Delsarte–Yudin and Cohn–Woo three-point bounds for 58 particles on the sphere S¹⁵ with the Riesz repulsion 1/r²

N = 58 classical particles lie on the unit sphere in ℝ¹⁶, and r is the chord between two. The energy E sums 1/r² over all 1653 pairs, and E₀ is its minimum.

Bounds are rounded outwards (lower ones down, upper ones up). The percentages that pairs and triples leave or close come from the printed bounds, and shares of the slack are rounded so that they add up.

With t = x·y = 1 − r²/2, a pair has f(t) = 1/(2 − 2t). The zonal polynomials of S¹⁵ are P₁ = t, P₂ = (16t² − 1)/15, P₃ = (6t³ − t)/5, P₄ = (120t⁴ − 36t² + 1)/85, … By the addition theorem, each structure factor S_k = 1 + (1/29) Σ_pairs P_k(t) is a sum of squares. For h = Σ c_k P_k,
E = 1682 c₀ − 29 h(1) + Σ_pairs (f − h) + 29 Σ_(k≥1) c_k S_k,
so E₀ ≥ 1682 c₀ − 29 h(1) if h ≤ f and c₁, c₂, … ≥ 0.

Where should h touch f? The uniform moments are ⟨t^j⟩ = 0, 1/16, 0, 1/96, … If S₁ to S_m vanished, a particle's 57 partners would have Σ t^j = 58⟨t^j⟩ − 1 = −1, 21/8, −1, −19/48, … up to j = m. Rule m, the Gauss or Radau quadrature for these sums, puts w partners at each root t of a polynomial. As f's derivatives are nonnegative, its Hermite interpolant there is an h ≤ f. Each has c_k ≥ 0, and proves E₀ ≥ 29 Σ w f. The last column is the rule's own 1 + Σ w P_(m+1)(t), which no real configuration can make negative. All entries are calculated from the unrounded t and w.
m | polynomial | t (w) | f(t) | lower bound | S_(m+1)
1 | 57t + 1 | −0.018 (57) | 0.4914 | 812.2 | −2.8
2 | (t + 1)(448t − 13) | −1 (2.58), 0.029 (54.42) | 0.2500, 0.5149 | 831.3 | −1.9
3 | 328t² + 120t − 13 | −0.453 (11.07), 0.087 (45.93) | 0.3440, 0.5479 | 840.26 | 1.2
At m = 4 the rule needs w = −49 at t = −1. Rule 3 has S₅ = 1.4, S₆ = 0.88, S₇ = 0.91, S₈ = 1.0, S₉ = 1.0, and nothing negative up to k = 16, so by duality those degrees add nothing.

For an explicit h of degree 3, round the nodes to −0.5, −0.5, 0.1, 0.1 (doubled where h is tangent). Calculated unrounded and shown to 5 decimals, f's divided differences are
order 0: 0.33333, 0.33333, 0.55556, 0.55556
order 1: 0.22222, 0.37037, 0.61728
order 2: 0.24691, 0.41152
order 3: 0.27435
h = 0.33333 + 0.22222(t + 0.5) + 0.24691(t + 0.5)² + 0.27435(t + 0.5)²(t − 0.1)
= 0.49931 + 0.51029t + 0.49383t² + 0.27435t³
= 0.53018 + 0.55601 P₁ + 0.46296 P₂ + 0.22862 P₃.
Here f − h = (t + 0.5)²(t − 0.1)² f⁽⁴⁾(ξ)/24 ≥ 0, h(1) = 1.7778 and E₀ ≥ 840.2.

Could real particles follow rule 3? Call its shells A, B. The polynomials ℓ_a = Σ ℓ_ak P_k that are 1 on shell a and 0 on the others are 0.1617 − 1.8494 P₁, 0.8383 + 1.8494 P₁. Sums of their products would be uniform averages, so a pair in shell c, at t, would carry 58 Σ ℓ_ak ℓ_bk P_k(t)/n_k − ℓ_a(1)δ_bc − ℓ_b(1)δ_ac triangles with the other sides a and b, where n_k = 1, 16 counts harmonics. The table uses the unrounded t and ℓ.
ab on c | Gram determinant | count
AA on A | 0.197 | −0.728
AB on A | 0.617 | 10.794
BB on A | 0.772 | 35.139
AA on B | 0.617 | 2.601
AB on B | 0.772 | 8.466
BB on B | 0.978 | 36.468
The count is negative for AA on A. About one particle, each of its B partners would see others at azimuthal cosines −0.464 (×8.466), 0.08 (×36.468), so (from the unrounded values) their structure factors on S¹⁴ would start 0, 0, 0.21, 1.23, 1.31, 0.88.

For three distinct particles x, y, z let u = x·y, v = x·z, p = y·z − uv and q = (1 − u²)(1 − v²). The zonal polynomials of the azimuths about x become Q₀ = 1, Q₁ = p, Q₂ = (15p² − q)/14, Q₃ = (17p³ − 3pq)/14, Q₄ = (323p⁴ − 102p²q + 3q²)/224, Q₅ = (399p⁵ − 190p³q + 15pq²)/224, … Averaged over triples, M_k[i, j] = 56⟨u^i v^j Q_k⟩ + ⟨u^(i+j) (1 − u²)^k⟩ is positive semidefinite, by the same addition theorem, and the Gram determinant requires q ≥ p². A semidefinite program adds this up to total degree D, and interval arithmetic verifies its bound.
D | moments | nearest shells t (w) with w > 0.06, uncertified | lower bound | seconds
6 | 22 | −0.45 (10.9), −0.01 (2.7), 0.09 (43.4) | 840.35 | 0.1
8 | 40 | −0.52 (5.6), −0.34 (6.3), 0.09 (44.9), 0.45 (0.1) | 840.785 | 0.5
10 | 66 | −0.63 (0.9), −0.48 (7.6), −0.03 (18.7), 0.13 (29.6), 0.35 (0.1) | 840.996 | 0.9
12 | 101 | −0.5 (8.3), −0.16 (0.5), 0.004 (27.7), 0.15 (20.5) | 841.011 | 3.6
14 | 146 | −0.51 (7.7), −0.38 (0.7), −0.001 (26.7), 0.15 (21.8) | 841.014 | 5.1
16 | 203 | −0.5 (8.3), −0.22 (0.4), 0.003 (27.6), 0.15 (20.7) | 841.018 | 9.6

The best of 1000 numerical descents has, numerically, 3 kinds of site (28 + 28 + 2), with t from −0.739 to 0.202. Its verified energy gives 841.018 ≤ E₀ ≤ 841.523. Random positions average 890.08, so the correlation energy (the amount that the upper bound saves) is 48.56. Pairs alone leave 2.6% of the correlation energy. Triples close 7.1% of that at D = 6, 41.6% at D = 8, 58.3% at D = 10, 59.5% at D = 12, 59.7% at D = 14 and 60.0% at D = 16, leaving 1.0%.

At D = 8 the gain over pairs (uncertified) falls to 49% without M₀, 23% without M₁ and 56% without M₂. It stays above 95% without any one of q ≥ p², M₃ and M₄. At D = 16, S₁ to S₅ are 0, 0.00035, 0.00013, 1.3, 1.2 in the relaxed optimum (where 0 means under 10⁻⁴) and 5.2×10⁻⁸, 0.0037, 0.021, 1.4, 1.1 in the trial. On the trial, the certificate's slack comes from penalized triangles (52%), M₂ (20%), M₃ (20%), M₁ (7%) and smaller terms (1%). No pair's slack can exceed the gap, so interval bounds on it show that a ground state has every r ≥ 0.36.